Heat-bath dynamics of the paths of a 4-state Markov chain

A doubly infinite sequence of the letters a, b, c, d is a stationary Markov chain, whose transition matrix is [[3,2,1,0], [1,0,2,3], [0,3,1,2], [2,1,2,1]]/6. At rate 1 each site is redrawn given all the others. Bound the generator's gap Δ in equilibrium.

All bounds are rounded outwards (lower ones down, upper ones up). The percentage width comes from the printed bounds.

Minus the generator is H = Σhᵢ, with projectors hᵢ = 1 − (conditional average over site i). In each context, with a dot for that site, the odds of a:b:c:d are
9:2:0:0 in a·a
2:0:1:0 in a·b
3:4:1:0 in a·c
0:3:1:0 in a·d
1:0:0:2 in b·a
2:0:6:3 in b·b
1:0:2:6 in b·c
0:0:4:3 in b·d
0:3:0:4 in c·a
0:0:3:2 in c·b
0:6:1:4 in c·c
0:9:2:2 in c·d
6:1:0:2 in d·a
4:0:6:1 in d·b
1:1:1:1 in d·c
0:3:4:1 in d·d
The moves connect all fillings of 2 or more sites, so only constants are invariant.

Path coupling gives Δ ≥ κ if a one-site difference between two copies always heals faster, by κ, than it spreads. The same update rule extends to forbidden configurations, so the copies may pass through those. The difference heals at rate 1, and spreads at the total variation by which it shifts a neighbour's law. When the site beyond is a, b, c, d, that is:
difference | left | right | worst total
a/b | 1/3, 6/11, 3/5, 6/11 | 2/3, 16/33, 55/72, 3/4 | 491/360
a/c | 39/88, 2/9, 16/77, 5/12 | 9/11, 2/3, 9/22, 2/13 | 111/88
a/d | 9/11, 4/7, 38/91, 55/72 | 2/9, 10/33, 3/8, 3/8 | 105/88
b/c | 1/2, 13/33, 6/11, 9/22 | 3/7, 2/11, 6/11, 9/13 | 177/143
b/d | 3/4, 2/11, 9/13, 9/22 | 4/9, 2/11, 5/12, 3/8 | 43/36
c/d | 3/8, 22/63, 30/143, 3/8 | 2/3, 4/11, 9/22, 9/26 | 25/24
So κ = 1 − 491/360 = −131/360, which fails.

On 2 free sites (in parentheses) between fixed ones, the slowest blocks of H are
a(aa,ab,ba,bd,cb,cd)a: [[336,−168,−168,0,0,0], [−756,1064,0,0,−308,0], [−756,0,1372,−616,0,0], [0,0,−308,539,0,−231], [0,−616,0,0,1144,−528], [0,0,0,−693,−396,1089]]/924, characteristic polynomial x(x − 2)(15246x⁴ − 60984x³ + 81765x² − 41562x + 6496), eigenvalues 0, 0.283, 0.650, 1.35, 1.72, …
a(aa,ab,ac,ba,bc,bd,cb,cc,cd)c: [[639,−396,−99,−144,0,0,0,0,0], [−297,660,−99,0,0,0,−264,0,0], [−297,−396,1188,0,−396,0,0,−99,0], [−648,0,0,1352,−176,−528,0,0,0], [0,0,−297,−88,1012,−528,0,−99,0], [0,0,0,−88,−176,462,0,0,−198], [0,−528,0,0,0,0,888,−72,−288], [0,0,−297,0,−396,0,−432,1413,−288], [0,0,0,0,0,−594,−432,−72,1098]]/792, eigenvalues 0, 0.288, 0.690, 1, 1.31, …
d(aa,ab,ba,bd,cb,cd,da,db,dd)a: eigenvalues 0, 0.298, 0.666, 1, 1.33, …

A short certificate, checked exactly, is M = 0.51{h₁,h₂} + 0.49{h₂,h₃} + {h₁,h₃} + ΣᵢΣ_P aᵢ(P) Pᵢ ≥ 0, where h = ΣP, with one projector P for each context:
context | a₁, a₂, a₃ | 1 − Σa
a·a | 0.35, 0.45, 0.06 | 0.14
a·b | 0.2, 0.55, 0.11 | 0.14
a·c | 0.3, 0.55, 0.01 | 0.14
a·d | 0.1, 0.6, 0.16 | 0.14
b·a | −0.02, 0.55, 0.33 | 0.14
b·b | 0.37, 0.25, 0.24 | 0.14
b·c | 0.1, 0.45, 0.31 | 0.14
b·d | 0.25, 0.6, 0.01 | 0.14
c·a | 0.05, 0.7, 0.11 | 0.14
c·b | 0.3, 0.4, 0.16 | 0.14
c·c | 0.08, 0.45, 0.33 | 0.14
c·d | 0.25, 0.2, 0.41 | 0.14
d·a | 0.08, 0.5, 0.28 | 0.14
d·b | 0.34, 0.38, 0.14 | 0.14
d·c | 0.25, 0.45, 0.16 | 0.14
d·d | 0.15, 0.6, 0.11 | 0.14
The anticommutators have total weight 1 at each distance up to 2, as in H², and farther terms commute and have products ≥ 0. So the translates of M add up to at most H² − 0.14H, and Δ ≥ 0.14.

The transfer matrix on a, b, c, d is [[3,2,1,0], [1,0,2,3], [0,3,1,2], [2,1,2,1]]/6. From (x − 1)(54x³ + 9x² − 3x − 1) = 0 its top eigenvalue is 1, with eigenvector (1, 1, 1, 1). So P(aa) = 1/8, P(ab) = 1/12, P(ac) = 1/24, P(ba) = 1/24, P(bc) = 1/12, P(bd) = 1/8, P(cb) = 1/8, P(cc) = 1/24, P(cd) = 1/12, P(da) = 1/12, P(db) = 1/24, P(dc) = 1/12, P(dd) = 1/24.

Upper bounds. A test function Σₓe^(ikx)uₓ gives Δ ≤ f/S, its Dirichlet form over its variance, per site. Below, [w] is 1 where the string w occurs and 0 elsewhere. For u = [a] at k = 0, f sums probability × rate × |change|² over one direction of each move that contributes: a(b→a)a 1/72 × 9/11 × 1; a(b→a)c 1/36 × 3/8 × 1; a(c→a)b 1/48 × 2/3 × 1; a(c→a)c 1/144 × 3/8 × 1; b(c→a)b 1/24 × 2/11 × 1; b(c→a)c 1/72 × 1/9 × 1; b(d→a)a 1/24 × 1/3 × 1; b(d→a)b 1/48 × 2/11 × 1; b(d→a)c 1/24 × 1/9 × 1; d(b→a)a 1/144 × 2/3 × 1; d(b→a)c 1/72 × 1/4 × 1; d(c→a)b 1/24 × 4/11 × 1; d(c→a)c 1/72 × 1/4 × 1; d(d→a)a 1/72 × 2/3 × 1; d(d→a)b 1/144 × 4/11 × 1; d(d→a)c 1/72 × 1/4 × 1. S is the Fourier sum of the covariances at all distances. The best few distinct bounds from each length of string, with k the best multiple of π/2 or π/3 for each u:
u | mean | covariance at distance 0, 1, … | k | S | f | Δ ≤
[a] | 1/4 | 3/16, 1/16, 1/72 | 0 | 333/944 | 0.1117 | 0.317
[b] | 1/4 | 3/16, −1/16, 1/72 | π | 237/688 | 0.11535 | 0.335
[a] − [c] | 0 | 1/2, 1/8, 7/144 | 0 | 103/118 | 0.342 | 0.392
[b] − [c] | 0 | 1/2, −1/6, 1/18 | π | 83/86 | 0.339 | 0.352
[aa] | 1/8 | 7/64, 3/64, 1/64 | 0 | 923/3776 | 141/1408 | 0.410
[bd] | 1/8 | 7/64, −1/64, −1/192 | 2π/3 | 0.138 | 0.0975 | 0.707
Optimizing u on 2, 3, 4, 5 sites (9, 29, 94, 305 parameters, 0.4 s) gives Δ ≤ 0.302, 0.2774, 0.2762, 0.2761 at k = 0.

Lower bounds. Let εₘ be the least nonzero level of m consecutive terms with the worst fixed boundary. Terms more than 1 apart commute, so their products are ≥ 0, and ‖h‖ ≤ 1. Squaring the block and adding its translates, as Knabe did, then gives Δ ≥ (mεₘ − 1)/(m − 1). Gosset and Mozgunov's weights j(m + 1 − j) on the terms give (25/21)(ε₄ − 1/5) at m = 4. More flexibly, a semidefinite program makes Σᵢⱼhᵢhⱼ/(m − |i − j|) − γΣhᵢ/m + Y⊗1 − 1⊗Y ≥ 0 on the block, where Y acts on the excited states of m − 1 terms, within each class of strings that they connect. Over all translates Y cancels and only distant products are missing, so H² ≥ γH and Δ ≥ γ.
m | largest matrix | εₘ ≥ | that boundary | Knabe | Gosset–Mozgunov | unknowns in Y | γ | seconds
2 | 13 | 0.2827 | a…a | none | none | 37 | fails (≈ −0.036) | 0.04
3 | 42 | 0.2645 | d…a | none | none | 534 | 0.257 | 0.2
4 | 136 | 0.2707 | a…a | 0.0276 | 0.0841 | 6104 | 0.2741 | 34

What mattered at m = 3. Each version of that inequality is limited by a worst block state (uncertified), whose products at distance 0, 1, … add up to about the best γ, in units of its energy. With Y = 0 it has 47, 51, 2% of its energy on successive terms, whereas Y forces equal shares.
version | % of its energy in the leading contexts | products by distance | γ
Y = 0 | a·a: 23, a·c: 17, b·a: 15, c·c: 10, the rest: 35 | 1.000, −1.072, 0.019 | none
no products beyond distance 1 | a·c: 19, a·d: 19, c·d: 17, c·c: 15, the rest: 30 | 1.0000, −0.9626 | 0.0373
full | a·a: 13, a·c: 11, c·d: 9, b·a: 9, the rest: 58 | 1.000, −0.812, 0.070 | 0.257

So 0.2741 ≤ Δ ≤ 0.2761, a width of 0.72% of the upper bound.